Pairing of 26 active neutrons in orbits of a spherical Nilsson potential: quasi-spin bounds

Above a frozen core, the model keeps three levels (0i11/2, 0j15/2, 2d5/2) at ε = 0, 0.3, 1.8 MeV, with room for Ω = 6, 8, 3 time-reversed pairs. All 26 neutrons are paired (seniority 0). With p_j pairs in level j, and S₊ = Σ S_j₊ creating a pair in any state,
H = 0.6 p₂ + 3.6 p₃ − G S₊S₋, G = 0.5 MeV.
Bound the lowest energy E in this sector.

Bounds are rounded outwards (lower ones down, upper ones up), and the terms that go into them to the safe side. Gaps come from the printed numbers, unless stated otherwise.

The levels are quasi-spins 3, 4, 3/2, with S_j₊S_j₋ = p_j(Ω_j − p_j + 1). The Fermi sea p = (6, 7, 0) gives E ≤ 4.2 − 0.5·(6·1 + 7·2) = −5.8. The total quasi-spin is ≤ 17/2, so its Casimir gives S₊S₋ ≤ 13·5 = 65 and E ≥ 4.2 − 0.5·65 = −28.3. The state φ that attains 65 fills each level to 13/17, and has energy (13/17)·15.6 − 32.5 ≤ −20.57.

Pair vibrations (RPA). Close the lowest two levels, with 14 pairs and energy 4.8. Let b = S_j₋/√Ω_j above and S_j₊/√Ω_j below. Then b†b is at most the number of excitations and [b, b†] ≤ 1, so Bogoliubov's sum of squares for true bosons, if stable, still bounds H from below. Give the bosons the coupling 0.1, and bound the other 0.4 of G by the Casimir. The modes solve
6/z + 8/(z − 0.6) + 3/(3.6 − z) = 1/0.1.
At z = 2.157 the left side is at most 2.7817 + 5.1381 + 2.0791 < 1/0.1, so this chemical potential is stable, and the roots below that are ≤ 0.205 and 2.157. Their shifts from the closed levels give the zero-point energy, and the missing pair counts at the chemical potential, so E ≥ 4.8 − 2.157 − (0.205 − 0) − (2.157 − 0.6) − 0.4·65 ≥ −25.12.

Cauchy–Schwarz. Here the hole ordering S₊S₋ = S₋S₊ + 9 does better. With weights w = 0.31, 0.47, 0.22 of sum 1, S₋S₊ ≤ Σ S_j₋S_j₊/w_j, so H ≥ Σ f_j(p_j) − 4.5 with convex f_j:
f₁ = −(0.5/0.31)(p + 1)(6 − p), increments −6.45, −3.23, 0, 3.23, 6.45, 9.68
f₂ = 0.6 p − (0.5/0.47)(p + 1)(8 − p), increments −5.78, −3.66, −1.53, 0.60, 2.73, 4.86, 6.98, 9.11
f₃ = 3.6 p − (0.5/0.22)(p + 1)(3 − p), increments 1.33, 5.87, 10.42
The 13 smallest increments end at 6.45 (next: 6.98) and give p = (5, 6, 2), so E ≥ −9.678 − 11.294 + 0.381 − 4.5 ≥ −25.10.

Two-level pieces. Write H as a sum of two pieces, each with one step of the spectrum and a share of G, so that E is at least the sum of their minima. With q pairs above level k, a piece is tridiagonal in q, for two quasi-spins that Perron–Frobenius makes maximal.
k | piece | quasi-spins | q | lowest ≥
1 | 0.6 q − 0.08 S₊S₋ | 3, 11/2 | 7 to 11 | −0.332
2 | 3 q − 0.42 S₊S₋ | 7, 3/2 | 0 to 3 | −21.109
Piece 1 has diagonal (0.92, 1.44, 2.28, 3.44, 4.92) and off-diagonal −0.08·(√192, √270, √240, √132). Shifted by 0.332, its pivots are 1.25, 0.791, 0.426, 0.167, 0.21 > 0.
Piece 2 has diagonal (−10.92, −13.38, −14.16, −13.26) and off-diagonal −0.42·(√78, 12, √132). Shifted by 21.109, its pivots are 10.2, 6.38, 2.97, 0.00024 > 0.
Summing both, E ≥ −21.441.

Barta. No off-diagonal element of H is positive, so E is at least the least local energy Hψ/ψ of any ψ > 0. With the amplitude Π x_j^p_j on each placement of the 13 pairs, Hψ/ψ = Σ 2ε_j p_j − G[13 + (Σ p_j/x_j)(Σ (Ω_j − p_j) x_j)]. For x = 1, 0.938, 0.634, the five lowest of the 14 fillings p and the highest are
(6, 4, 3): 13.2 − 0.5·(13 + 14.99626·3.752) ≥ −21.433
(5, 5, 3): 13.8 − 0.5·(13 + 15.0624·3.814) ≥ −21.424
(2, 8, 3): 15.6 − 0.5·(13 + 15.2607·4) ≥ −21.422
(4, 6, 3): 14.4 − 0.5·(13 + 15.12845·3.876) ≥ −21.419
(3, 7, 3): 15 − 0.5·(13 + 15.1946·3.938) ≥ −21.419
(4, 8, 1): 8.4 − 0.5·(13 + 14.1061·3.268) ≥ −21.150
So E ≥ −21.433.

The projected BCS state (S₁₊ + 0.93 S₂₊ + 0.64 S₃₊)¹³|0⟩/13! has a squared norm of about 151, the t¹³ coefficient of (1 + t)⁶ (1 + 0.8649 t)⁸ (1 + 0.4096 t)³. It has ⟨p⟩ ≈ 4.86, 6.28, 1.86 and, from unrounded values, Σ 2ε_j⟨p_j⟩ ≤ 10.4701 and ⟨S₊S₋⟩ ≥ 63.48062, so E ≤ 10.4701 − 0.5·63.48062 ≤ −21.2702. Barta's least and greatest local energies Hψ/ψ for a converged ψ > 0 (14 components, 9 ms) give −21.2708 ≤ E ≤ −21.2707, with ⟨p⟩ ≈ 4.86, 6.29, 1.85. That upper bound is a gain of 15.4707 MeV on the sea, of which this projected state misses 0.0032%.

The column G = 0.5 gives the gap from each lower bound above to −21.2707, as a share of that gain. The other two use their own gains, and retuned, unrounded bounds.
method | G = 0.125 | G = 0.5 | G = 2 | time
Casimir | 358% | 45% | 9.2% | <1 ms
bosons | 99% | 25% | 5.3% | 40 ms
Cauchy–Schwarz | 75% | 25% | 18% | 30 ms
two-level pieces | 25% | 1.1% | 0.051% | 10 ms
Barta | 32% | 1.0% | 0.034% | 30 ms